Bottom of the lowest band, from local energies, in a body-centred tetragonal lattice with space group I4̄

A particle in the infinite continuum has H = −∇² + V, where

V = 4 C₁ + 2.5 C₂
C₁ = cos x cos z + cos y cos z
C₂ = cos(2x + y) sin z − cos(x − 2y) sin z

The coordinates are the phases bᵢ·r of the conventional cell's reciprocal basis, so ∇² = ∂x² + ∂y² + 1.5∂z², with energies in units of ħ²b₁²/2m. Reciprocal vectors G = (h, j, l) have integer entries with h + j + l even, and |G|² = h² + j² + 1.5l². Bound the least energy E₀, which is measured from V's mean.

Bounds are rounded outwards (lower ones down, upper ones up). Percentages come from the printed numbers.

Term by term V ≥ −(4×2 + 2.5×2) = −13, and subdividing the cell proves V ≥ v = −8.01. To improve on E₀ ≥ −8.01, write H = (∇ + ∇S)†·(∇ + ∇S) + ε, with S real and periodic. Here ε = V + ∇²S − |∇S|² is the local energy of exp(−S). The first term is nonnegative and annihilates exp(−S), so min ε ≤ E₀ ≤ max ε (Barta).

Build S from C₁ and C₂. Each symmetrized wave C below has −∇²C = tC, so its coefficient in ∇Cᵢ·∇Cⱼ is that in CᵢCⱼ times (tᵢ + tⱼ − t)/2.

wave | t | size at most
C₁ | 2.5 | 2
C₂ | 6.5 | 2
C₃ = cos x cos y | 2 | 1
C₄ = cos 2x + cos 2y | 4 | 2
C₅ = cos 2z | 6 | 1
C₆ = cos x cos y cos 2z | 8 | 1
C₇ = sin x sin y sin 2z | 8 | 1
C₈ = cos(3x − y) + cos(x + 3y) | 10 | 2
C₉ = cos 2x cos 2z + cos 2y cos 2z | 10 | 2
C₁₀ = cos 2x sin 2z − cos 2y sin 2z | 10 | 2
C₁₁ = sin 2x sin 2y sin 2z | 14 | 1
C₁₂ = cos(3x + y) sin 2z − cos(x − 3y) sin 2z | 16 | 2
C₁₃ = cos(3x − y) cos 2z + cos(x + 3y) cos 2z | 16 | 2
C₁₄ = cos(4x + 2y) + cos(2x − 4y) | 20 | 2
C₁₅ = cos(4x + 2y) cos 2z + cos(2x − 4y) cos 2z | 26 | 2

C₁² = 1/2 + C₃ + (1/4) C₄ + (1/2) C₅ + C₆ + (1/4) C₉, so |∇C₁|² = 5/4 + (3/2) C₃ + (1/8) C₄ − (1/4) C₅ − (3/2) C₆ − (5/8) C₉
C₁C₂ = −(1/2) C₇ + (1/4) C₁₀ − (1/2) C₁₁ + (1/4) C₁₂, so ∇C₁·∇C₂ = −(1/4) C₇ − (1/8) C₁₀ + (5/4) C₁₁ − (7/8) C₁₂
C₂² = 1/2 − (1/2) C₅ − (1/2) C₈ + (1/2) C₁₃ + (1/4) C₁₄ − (1/4) C₁₅, so |∇C₂|² = 13/4 − (7/4) C₅ − (3/4) C₈ − (3/4) C₁₃ − (7/8) C₁₄ + (13/8) C₁₅

For S = s₁C₁ + s₂C₂, ε has mean −1.25 s₁² − 3.25 s₂², and its terms include C₁ times 4 − 2.5 s₁ and C₂ times 2.5 − 6.5 s₂.

The coefficients 1.6 and 5/13 would make ∇²S cancel V. Tuned for a term-by-term estimate, S = 0.19 C₁ + 0.38 C₂ gives
ε = −0.514425 + 3.525 C₁ + 0.03 C₂ − 0.05415 C₃ − 0.0045125 C₄ + 0.261725 C₅ + 0.05415 C₆ + 0.0361 C₇ + 0.1083 C₈ + 0.0225625 C₉ + 0.01805 C₁₀ − 0.1805 C₁₁ + 0.12635 C₁₂ + 0.1083 C₁₃ + 0.12635 C₁₄ − 0.23465 C₁₅.
The waves add up to at most 9.195 in size, so E₀ ≥ −9.71, which is no better than v.

Tuned for the true minimum, S = 0.71 C₁ + 0.24 C₂ gives
ε = −0.817325 + 2.225 C₁ + 0.94 C₂ − 0.75615 C₃ − 0.0630125 C₄ + 0.226825 C₅ + 0.75615 C₆ + 0.0852 C₇ + 0.0432 C₈ + 0.3150625 C₉ + 0.0426 C₁₀ − 0.426 C₁₁ + 0.2982 C₁₂ + 0.0432 C₁₃ + 0.0504 C₁₄ − 0.0936 C₁₅.
At (0, 0, π), ε ≈ −4.45, and subdivision proves −4.67 ≤ ε ≤ 4.5 everywhere.

Since min ε is concave in S, it can be maximized numerically, and then proved by subdivision. The listed waves join S in order of their terms' sizes in the last ε above. The shortfall is measured from the upper end of −3.371 ≤ E₀ ≤ −3.370, which Ritz's method and a Schur complement give in 489 fully symmetric functions (the ground state is positive, so it has that symmetry).

waves in S | rounded coefficients of C₁, C₂ | E₀ ≥ | relative shortfall | time
C₁ and C₂ | 0.71, 0.24 | −4.67 | 39% | 66 ms
+ C₃, C₆ | 0.88, 0.21 | −3.91 | 16% | 0.9 s
+ C₉, C₁₁, C₁₂ | 0.95, 0.26 | −3.74 | 11% | 6.1 s
+ C₄, C₅, C₇, C₈, C₁₀, C₁₃, C₁₄, C₁₅ | 0.94, 0.26 | −3.66 | 8.6% | 0.9 s
+ 15 more from the previous row's ε | 1.1, 0.27 | −3.53 | 4.7% | 1.2 s

Add one wave to C₁ and C₂ and optimize again, for six of the 13 others. C₃ with a rounded coefficient of −0.36 gives E₀ ≥ −4.04 (removing 48% of the shortfall), C₅ with 0.094 gives −4.24 (33%), C₆ with 0.086 gives −4.30 (28%) and C₉ with 0.036 gives −4.38 (22%). C₁₁ and C₁₂ each remove little or nothing.

Second-order perturbation theory gives −4²×(1/2)/2.5 − 2.5²×(1/2)/6.5 ≈ −3.681, which is provably too low, by about 9.2% of |E₀|.